Uncertainty principles compared for a quadratic potential with a 1/r⁴ core in two dimensions

(a) A particle in two dimensions has H = −∇² + V with V = 2r² + 4/r⁴ (ħ²/2m = 1). E₀ is its lowest energy with angular momentum ℓ = 1. Find which inequalities for the kinetic energy T bound E₀, and how well.
(b) As in (a), with ℓ = 2.
(c) As in (a), with ℓ = 3.

Bounds are rounded outwards (lower ones down, upper ones up). Gaps and percentages come from the rounded numbers as printed.

(a) Writing ψ = re^(iθ)f(r) makes f a radial function in 4 dimensions, with ∇²f = f″ + 3f′/r and weight r³.

The radial field r^q has divergence (q + 3)r^(q − 1), so Cauchy–Schwarz gives 4T⟨r^(2q)⟩ ≥ (q + 3)²⟨r^(q − 1)⟩². The power means ⟨r^k⟩^(1/k) grow with k.

Hardy, q = −1. T ≥ ⟨1/r²⟩, so H ≥ U = 2r² + 1/r² + 4/r⁴, and
  r⁴(U − 161/30) = 2r⁶ − 161r⁴/30 + r² + 4 = (r² − 5/3)²(2r² + 19/30) + (2/3)(r² − 11/6)² ≥ 0
gives E₀ ≥ 161/30 > 5.366.

Coulomb, q = 0. With s = 1/⟨1/r⟩, T ≥ 9/(4s²), while ⟨r²⟩ ≥ s² and ⟨1/r⁴⟩ ≥ 1/s⁴. So ⟨H⟩ ≥ F = 2s² + 9/(4s²) + 4/s⁴, and
  s⁴(F − 243/40) = 2s⁶ − 243s⁴/40 + 9s²/4 + 4 = 2s²(s² − 9/5)² + (9/8)(s² − 47/25)² + 119/5000 ≥ 0
gives E₀ ≥ 243/40 = 6.075.

Heisenberg, q = 1. With s = √⟨r²⟩, T ≥ 4/s², while ⟨r²⟩ = s² and ⟨1/r⁴⟩ ≥ 1/s⁴. So ⟨H⟩ ≥ F = 2s² + 4/s² + 4/s⁴, and
  s⁴(F − 7) = 2s⁶ − 7s⁴ + 4s² + 4 = (s² − 2)²(2s² + 1) ≥ 0
gives E₀ ≥ 7.

Upper bound. The mean energy of any trial state is at least E₀. Take f = (1 − r/4)φ with φ = r⁵ e^(−4r), so that f′/φ = r − 11/2 + 5/r. Averaging over the normalized φ², ⟨rⁿ⁺¹⟩/⟨rⁿ⟩ = (n + 14)/8, so ⟨1/r⁴⟩ = 512/2145, ⟨1/r³⟩ = 128/429, ⟨1/r²⟩ = 16/39, ⟨1/r⟩ = 8/13, ⟨r⟩ = 7/4, ⟨r²⟩ = 105/32, ⟨r³⟩ = 105/16 and ⟨r⁴⟩ = 1785/128. Then
  norm = ⟨r²/16 − r/2 + 1⟩ = 105/512 − 7/8 + 1 = 169/512
  kinetic = ⟨r² − 11r + 161/4 − 55/r + 25/r²⟩ = 105/32 − 77/4 + 161/4 − 440/13 + 400/39 = 863/1248
  potential = ⟨r⁴/8 − r³ + 2r² + 1/(4r²) − 2/r³ + 4/r⁴⟩ = 1785/1024 − 105/16 + 105/16 + 4/39 − 256/429 + 2048/2145 = 372349/168960
and E₀ ≤ (863/1248 + 372349/168960)/(169/512) < 8.772.

So 7.000 ≤ E₀ ≤ 8.772, a gap of 44% of the height above the bottom of the well (4.00). Numerically (uncertified) E₀ ≈ 8.7578. On the same scale the lower bounds 5.366, 6.075 and 7.000 miss it by 85%, 67% and 44%, and the upper by 0.36%.

(b) Writing ψ = r²e^(2iθ)f(r) makes f a radial function in 6 dimensions, with ∇²f = f″ + 5f′/r and weight r⁵.

The radial field r^q has divergence (q + 5)r^(q − 1), so Cauchy–Schwarz gives 4T⟨r^(2q)⟩ ≥ (q + 5)²⟨r^(q − 1)⟩².

Hardy, q = −1. T ≥ 4⟨1/r²⟩, so H ≥ U = 2r² + 4/r² + 4/r⁴, and
  r⁴(U − 7) = 2r⁶ − 7r⁴ + 4r² + 4 = (r² − 2)²(2r² + 1) ≥ 0
gives E₀ ≥ 7.

Coulomb, q = 0. With s = 1/⟨1/r⟩, T ≥ 25/(4s²), while ⟨r²⟩ ≥ s² and ⟨1/r⁴⟩ ≥ 1/s⁴. So ⟨H⟩ ≥ F = 2s² + 25/(4s²) + 4/s⁴, and
  s⁴(F − 8) = 2s⁶ − 8s⁴ + 25s²/4 + 4 = 2s²(s² − 9/4)² + (s² − 2)² + s²/8 ≥ 0
gives E₀ ≥ 8.

Heisenberg, q = 1. With s = √⟨r²⟩, T ≥ 9/s², while ⟨r²⟩ = s² and ⟨1/r⁴⟩ ≥ 1/s⁴. So ⟨H⟩ ≥ F = 2s² + 9/s² + 4/s⁴, and
  s⁴(F − 369/40) = 2s⁶ − 369s⁴/40 + 9s² + 4 = (s² − 5/2)²(2s² + 2/5) + (3/8)(s² − 2)² ≥ 0
gives E₀ ≥ 369/40 = 9.225.

Upper bound. Take f = (1 − r/4)φ with φ = r⁵ e^(−9r/2), so that f′/φ = 9r/8 − 6 + 5/r. Averaging over the normalized φ², ⟨rⁿ⁺¹⟩/⟨rⁿ⟩ = (n + 16)/9, so ⟨1/r⁴⟩ = 729/3640, ⟨1/r³⟩ = 243/910, ⟨1/r²⟩ = 27/70, ⟨1/r⟩ = 3/5, ⟨r⟩ = 16/9, ⟨r²⟩ = 272/81, ⟨r³⟩ = 544/81 and ⟨r⁴⟩ = 10336/729. Then
  norm = ⟨r²/16 − r/2 + 1⟩ = 17/81 − 8/9 + 1 = 26/81
  kinetic = ⟨81r²/64 − 27r/2 + 189/4 − 60/r + 25/r²⟩ = 17/4 − 24 + 189/4 − 36 + 135/14 = 8/7
  potential = ⟨r⁴/8 − r³ + 2r² + 1/(4r²) − 2/r³ + 4/r⁴⟩ = 1292/729 − 544/81 + 544/81 + 27/280 − 243/455 + 729/910 = 809621/379080
and E₀ ≤ (8/7 + 809621/379080)/(26/81) < 10.215.

So 9.225 ≤ E₀ ≤ 10.215, a gap of 18% of the height above the bottom of the well (5.44). Numerically (uncertified) E₀ ≈ 10.2017. On the same scale the lower bounds 7.000, 8.000 and 9.225 miss it by 59%, 40% and 18%, and the upper by 0.24%.

(c) Writing ψ = r³e^(3iθ)f(r) makes f a radial function in 8 dimensions, with ∇²f = f″ + 7f′/r and weight r⁷.

The radial field r^q has divergence (q + 7)r^(q − 1), so Cauchy–Schwarz gives 4T⟨r^(2q)⟩ ≥ (q + 7)²⟨r^(q − 1)⟩².

Hardy, q = −1. T ≥ 9⟨1/r²⟩, so H ≥ U = 2r² + 9/r² + 4/r⁴, and
  r⁴(U − 46/5) = 2r⁶ − 46r⁴/5 + 9r² + 4 = (r² − 5/2)²(2r² + 11/20) + (1/4)(r² − 3/2)² ≥ 0
gives E₀ ≥ 46/5 = 9.2.

Coulomb, q = 0. With s = 1/⟨1/r⟩, T ≥ 49/(4s²), while ⟨r²⟩ ≥ s² and ⟨1/r⁴⟩ ≥ 1/s⁴. So ⟨H⟩ ≥ F = 2s² + 49/(4s²) + 4/s⁴, and
  s⁴(F − 461/44) = 2s⁶ − 461s⁴/44 + 49s²/4 + 4 = (s² − 11/4)²(2s² + 23/44) + 3/64 ≥ 0
gives E₀ ≥ 461/44 > 10.477.

Heisenberg, q = 1. With s = √⟨r²⟩, T ≥ 16/s², while ⟨r²⟩ = s² and ⟨1/r⁴⟩ ≥ 1/s⁴. So ⟨H⟩ ≥ F = 2s² + 16/s² + 4/s⁴, and
  s⁴(F − 47/4) = 2s⁶ − 47s⁴/4 + 16s² + 4 = 2s²(s² − 3)² + (1/4)(s² − 4)² ≥ 0
gives E₀ ≥ 47/4 = 11.75.

Upper bound. Take f = φ = r e^(−3r²/4), so that f′/φ = 1/r − 3r/2. Averaging over the normalized φ², ⟨rⁿ⁺²⟩/⟨rⁿ⟩ = (n + 10)/3, so ⟨1/r⁴⟩ = 3/16, ⟨1/r²⟩ = 3/8 and ⟨r²⟩ = 10/3. Then
  kinetic = ⟨9r²/4 − 3 + 1/r²⟩ = 15/2 − 3 + 3/8 = 39/8
  potential = ⟨2r² + 4/r⁴⟩ = 20/3 + 3/4 = 89/12
and E₀ ≤ 39/8 + 89/12 = 295/24 < 12.292.

So 11.750 ≤ E₀ ≤ 12.292, a gap of 7.2% of the height above the bottom of the well (7.52). Numerically (uncertified) E₀ ≈ 12.2816. On the same scale the lower bounds 9.200, 10.477 and 11.750 miss it by 41%, 24% and 7.1%, and the upper by 0.14%.